Flux 0 or π in the infinite-U Hubbard model on a chain with triangles, four-rings and four sites per cell

Spin-½ electrons move on an infinite one-dimensional lattice with sites A, B, C and D in each cell, and the operators c are projected so that no site is doubly occupied. Each cell's bonds, with the far end's cell offset in brackets, are of five types:
  α: A–B
  β: A–C, A–C(1)
  γ: B–D, B–D(1)
  δ: C–D
  ζ: B–B(1)
Coordination numbers are 3 for A, C and D, and 5 for B.

  H = −Σ_bonds t T_ij,

with T_ij = Σ_σ (c†_iσ c_jσ + h.c.) and n_i = n_i↑ + n_i↓. Here t = 1. In a second model t has the opposite sign on A–B and B–B(1), in every cell. Which has the lower ground-state energy per site e, at n = 1/8, 1/4, 1/2, 5/8 and 3/4 electrons per site?

Bounds are rounded outwards (lower ones down, upper ones up). Gaps come from the printed numbers.

Only the product of signs around a ring matters. The mean diagonal element of the k-th power of the matrix −t_ij sums closed walks of k steps. For k = 2 to 5 it is 3.5, −1.5, 26.5 and −32.5 in the first model, and 3.5, 1.5, 18.5 and 22.5 in the second, so rings of three sites tell them apart.

Lower bounds come from Anderson's argument. In a symmetry-averaged state equivalent terms have equal means, so one cell of H − μ Σ n_i has the same mean as any cluster operator h with the same total coefficient for each type of term. That mean is at least the lowest level of h over all particle numbers. In the second model the symmetries may change signs of c, so within a type a hopping on a reversed bond counts with a minus sign. The coefficients are optimized on the sites A0 B0 B1 C1 D1, and then on A0 B0 A1 B1 C1 D1 A2 B2 C2 D2, there with T_ij and S_i·S_j allowed on further pairs (S_i the spin at i), in 4 s a point. Sites are named by position, so B1 is site B of cell 1. Upper bounds are from matrix-product states of bond dimension up to 56. The gap between the two is given relative to the energy that the upper bound gains over uncorrelated sites, filled at random. These have energy 0.

For the first model at n = 1/2, with sites numbered from 1 as listed, the coefficients on five sites, at μ = 0.4, round to
  h = −T_12 − 2 T_14 − T_25 − T_35 − T_45 − T_23 − 0.4 n_1 − 0.17 n_2 − 0.23 n_3 − 0.4 n_4 − 0.4 n_5.
With 0, 1, 2, … electrons the lowest levels are about 0.00, −3.20, −5.204, −5.208, −4.08, −1.60. The proved minimum gives e ≥ [−5.2076 + 0.4 × 2]/4 ≥ −1.102.

For the second, the coefficients on five sites, at μ = −1.23, round to
  h = T_12 − 2 T_14 − 1.01 T_25 − 0.99 T_35 − T_45 + T_23 + 1.23 n_1 + 0.66 n_2 + 0.57 n_3 + 1.23 n_4 + 1.23 n_5.
The levels are about 0.00, −1.26, −1.633, −1.631, 1.03, 4.92. The proved minimum gives e ≥ [−1.6333 − 1.23 × 2]/4 ≥ −1.024. A separate certificate, not shown, has less rounded coefficients, and its own minimum over all particle numbers gives −1.023.

The table's other lower bounds, including all those on 10 sites, come from separate certificates that are not shown. Unless stated otherwise, what follows uses the better lower bound in each row.
n | model | lower bound, 5 sites | lower bound, 10 sites | upper bound | gap
1/8 | first | −0.473 | −0.444 | −0.421 | 5.5%
1/8 | second | −0.346 | −0.295 | −0.281 | 5.0%
1/4 | first | −0.818 | −0.730 | −0.696 | 4.9%
1/4 | second | −0.630 | −0.542 | −0.523 | 3.6%
1/2 | first | −1.102 | −0.897 | −0.853 | 5.2%
1/2 | second | −1.023 | −0.889 | −0.877 | 1.4%
5/8 | first | −1.014 | −0.832 | −0.786 | 5.9%
5/8 | second | −1.032 | −0.847 | −0.811 | 4.4%
3/4 | first | −0.786 | −0.666 | −0.633 | 5.2%
3/4 | second | −0.790 | −0.685 | −0.655 | 4.6%

The second energy minus the first lies, at
  n = 1/8: between −0.295 + 0.421 = 0.126 and −0.281 + 0.444 = 0.163, so the first model is lower.
  n = 1/4: between −0.542 + 0.696 = 0.154 and −0.523 + 0.730 = 0.207, so the first model is lower.
  n = 1/2: between −0.889 + 0.853 = −0.036 and −0.877 + 0.897 = 0.02, so these bounds do not decide. The trial energies differ by −0.024.
  n = 5/8: between −0.847 + 0.786 = −0.061 and −0.811 + 0.832 = 0.021, so these bounds do not decide. The trial energies differ by −0.025.
  n = 3/4: between −0.685 + 0.633 = −0.052 and −0.655 + 0.666 = 0.011, so these bounds do not decide. The trial energies differ by −0.022.
The 5-site bounds already decide n = 1/8 and 1/4.